Order of two Bloch levels at T in an orthorhombic lattice with space group Pcca

A particle in the infinite continuum has H = −∇² + V, with

V = −0.3 C₁ − 0.5 C₂ − 0.3 C₃
C₁ = cos y
C₂ = cos x sin y sin z
C₃ = sin x sin 2z

The coordinates are the phases bᵢ·r of the cell's reciprocal basis, so ∇² = ∂x² + 1.5∂y² + 0.5∂z², with energies in units of ħ²b₁²/2m. Reciprocal vectors G = (h, j, l) have integer entries, and |G|² = h² + 1.5j² + 0.5l².

At Bloch vector k = (0, 1/2, 1/2), sector A is odd under (x, y, z) → (x + π, y, −z) and (−x, −y, −z). Sector B is even under (−x, −y, −z), and odd under (x + π, y, −z). Bound their lowest levels, E_A and E_B, and Δ = E_B − E_A.

Bounds are rounded outwards (lower ones down, upper ones up), and each term in a sum's upper bound is rounded up. Percentages and bounds on Δ come from the printed numbers.

Term by term V ≥ −(0.3×1 + 0.5×1 + 0.3×1) = −1.1, and subdividing the cell proves V ≥ v = −0.617.

Sector A has symmetrized waves of kinetic energy 0.5, 1.5, 1.5, …, of which twelve are needed.

function | kinetic energy t | mean square
f₁ = cos(y/2) sin(z/2) | 0.5 | 1/4
f₂ = sin(x + y/2) cos(z/2) | 1.5 | 1/4
f₃ = sin(x − y/2) cos(z/2) | 1.5 | 1/4
f₄ = sin(x + y/2) cos(3z/2) | 2.5 | 1/4
f₅ = sin(x − y/2) cos(3z/2) | 2.5 | 1/4
f₆ = cos(3y/2) sin(z/2) | 3.5 | 1/4
f₇ = sin(x + 3y/2) cos(z/2) | 4.5 | 1/4
f₈ = sin(x + y/2) cos(5z/2) | 4.5 | 1/4
f₉ = sin(x − y/2) cos(5z/2) | 4.5 | 1/4
f₁₀ = sin(x − 3y/2) cos(z/2) | 4.5 | 1/4
f₁₁ = sin(x + 3y/2) cos(3z/2) | 5.5 | 1/4
f₁₂ = sin(x − 3y/2) cos(3z/2) | 5.5 | 1/4

C₁f₁ = (1/2) f₁ + (1/2) f₆
C₂f₁ = (1/8) f₂ − (1/8) f₃ − (1/8) f₄ + (1/8) f₅ + (1/8) f₇ − (1/8) f₁₀ − (1/8) f₁₁ + (1/8) f₁₂
C₃f₁ = (1/4) f₄ + (1/4) f₅ − (1/4) f₈ − (1/4) f₉
Vf₁ = −0.15 f₁ − 0.0625 f₂ + 0.0625 f₃ − 0.0125 f₄ − 0.1375 f₅ − 0.15 f₆ − 0.0625 f₇ + 0.075 f₈ + 0.075 f₉ + 0.0625 f₁₀ + 0.0625 f₁₁ − 0.0625 f₁₂

So f₁ has energy θ = 0.5 − 0.15 = 0.35, and squared couplings (after normalization) w₂ = 0.0625² = 1/256, w₃ = 0.0625² = 1/256, w₄ = 0.0125² = 1/6400, w₅ = 0.1375² = 121/6400, w₆ = 0.15² = 0.0225, w₇ = 0.0625² = 1/256, w₈ = 0.075² = 0.005625, w₉ = 0.075² = 0.005625, w₁₀ = 0.0625² = 1/256, w₁₁ = 0.0625² = 1/256 and w₁₂ = 0.0625² = 1/256. Orthogonal to f₁, H ≥ t + v ≥ 1.5 − 0.617 = 0.883. By the Schur complement, any E below 0.883 with Σ w/(t + v − E) ≤ θ − E is a lower bound. At E = 0.308 the sum is 0.0078125/0.575 + 0.0190625/1.575 + 0.0225/2.575 + 0.0190625/3.575 + 0.0078125/4.575 ≤ 0.0136 + 0.0122 + 0.0088 + 0.0054 + 0.0018 = 0.0418, and θ − E = 0.042, so E_A ≥ 0.308. Temple's inequality, with variance Σw = 0.07625 and the second level at least 0.883, gives 0.35 − 0.07625/0.533 ≥ 0.206. V averages 0 in f₅, so f₁ + u f₅ has energy (0.35 − 0.275 u + 2.5 u²)/(1 + u²), and u = 0.064 gives E_A ≤ 0.342.

Sector B starts at t = 0.5, 1.5, 1.5, …, of which twelve are needed.

function | t | mean square
g₁ = sin(y/2) sin(z/2) | 0.5 | 1/4
g₂ = cos(x + y/2) cos(z/2) | 1.5 | 1/4
g₃ = cos(x − y/2) cos(z/2) | 1.5 | 1/4
g₄ = cos(x + y/2) cos(3z/2) | 2.5 | 1/4
g₅ = cos(x − y/2) cos(3z/2) | 2.5 | 1/4
g₆ = sin(3y/2) sin(z/2) | 3.5 | 1/4
g₇ = cos(x + 3y/2) cos(z/2) | 4.5 | 1/4
g₈ = cos(x + y/2) cos(5z/2) | 4.5 | 1/4
g₉ = cos(x − y/2) cos(5z/2) | 4.5 | 1/4
g₁₀ = cos(x − 3y/2) cos(z/2) | 4.5 | 1/4
g₁₁ = cos(x + 3y/2) cos(3z/2) | 5.5 | 1/4
g₁₂ = cos(x − 3y/2) cos(3z/2) | 5.5 | 1/4

C₁g₁ = −(1/2) g₁ + (1/2) g₆
C₂g₁ = (1/8) g₂ + (1/8) g₃ − (1/8) g₄ − (1/8) g₅ − (1/8) g₇ − (1/8) g₁₀ + (1/8) g₁₁ + (1/8) g₁₂
C₃g₁ = −(1/4) g₄ + (1/4) g₅ + (1/4) g₈ − (1/4) g₉
Vg₁ = 0.15 g₁ − 0.0625 g₂ − 0.0625 g₃ + 0.1375 g₄ − 0.0125 g₅ − 0.15 g₆ + 0.0625 g₇ − 0.075 g₈ + 0.075 g₉ + 0.0625 g₁₀ − 0.0625 g₁₁ − 0.0625 g₁₂

Here θ = 0.5 + 0.15 = 0.65, and w₂ = 0.0625² = 1/256, w₃ = 0.0625² = 1/256, w₄ = 0.1375² = 121/6400, w₅ = 0.0125² = 1/6400, w₆ = 0.15² = 0.0225, w₇ = 0.0625² = 1/256, w₈ = 0.075² = 0.005625, w₉ = 0.075² = 0.005625, w₁₀ = 0.0625² = 1/256, w₁₁ = 0.0625² = 1/256 and w₁₂ = 0.0625² = 1/256. E must stay below 1.5 − 0.617 = 0.883. At E = 0.59 the sum is 0.0078125/0.293 + 0.0190625/1.293 + 0.0225/2.293 + 0.0190625/3.293 + 0.0078125/4.293 ≤ 0.0267 + 0.0148 + 0.0099 + 0.0058 + 0.0019 = 0.0591, and θ − E = 0.06, so E_B ≥ 0.59. Temple's inequality, with variance Σw = 0.07625, gives 0.65 − 0.07625/0.233 ≥ 0.322. V averages 0 in g₄, so g₁ + u g₄ has energy (0.65 + 0.275 u + 2.5 u²)/(1 + u²), and u = −0.074 gives E_B ≤ 0.640.

So far 0.248 ≤ Δ ≤ 0.332, which already puts A lower. Now let P project on a sector's n functions of least kinetic energy, listed above or not. Ritz's upper bound ignores the rest. Schur's lower bound keeps the couplings to them, but lowers V to −0.617 among them. Aronszajn's lowers W = V + 0.617 ≥ 0 to WP(PWP)⁻¹PW, and also bounds the second level, which Temple's inequality needs.

sector | n | Ritz (upper) | Schur | Aronszajn | Temple | (upper − best lower)/splitting | time
A | 1 | 0.350 | 0.308 | 0.311 | 0.206 | 13% | 5 ms
A | 4 | 0.344 | 0.316 | 0.317 | 0.265 | 9.2% | 5 ms
A | 15 | 0.3238 | 0.3217 | 0.3217 | 0.3132 | 0.72% | 6 ms
A | 35 | 0.321987 | 0.321966 | 0.321966 | 0.321760 | 0.0072% | 9 ms
A | 77 | 0.32196760 | 0.32196748 | 0.32196748 | 0.32196577 | 4.1×10⁻⁵% | 21 ms
B | 1 | 0.650 | 0.591 | 0.594 | 0.322 | 19% | 5 ms
B | 4 | 0.639 | 0.606 | 0.607 | 0.537 | 11% | 4 ms
B | 15 | 0.6156 | 0.6138 | 0.6138 | 0.6048 | 0.62% | 5 ms
B | 35 | 0.614098 | 0.614073 | 0.614074 | 0.613766 | 0.0082% | 9 ms
B | 77 | 0.61407541 | 0.61407532 | 0.61407532 | 0.61407347 | 3.1×10⁻⁵% | 18 ms

Hence 0.29210772 ≤ Δ ≤ 0.29210793, and A is lower. Among all the levels at this k (uncertified), E_A is shared by bands 1 and 2 and E_B is shared by bands 3 and 4.

First-order perturbation theory gives Δ = 0.3. Second order gives 0.35 − 0.0078125/1 − 0.0190625/2 − 0.0225/3 − 0.0190625/4 − 0.0078125/5 ≈ 0.3188 for A, which is provably too low, by about 1.1% of |Δ|. For B it gives 0.65 − 0.0078125/1 − 0.0190625/2 − 0.0225/3 − 0.0190625/4 − 0.0078125/5 ≈ 0.6188, which is provably too high, by about 1.6% of |Δ|.

Against E_B ≈ 0.614075, at n = 15 the Ritz value, 0.615560, is 0.001485 too high and the Schur bound, 0.613871, is 0.000204 too low. The omitted part of the state has mean kinetic energy 5.6 and mean potential −0.02 (uncertified), where the bound assumes −0.617. Giving every omitted function the least of their kinetic energies, 5.5, makes the Schur bound 0.613802, which multiplies its error by 1.3. Using the floor −1.1 instead makes the Schur bound 0.613661, which multiplies its error by 2.0.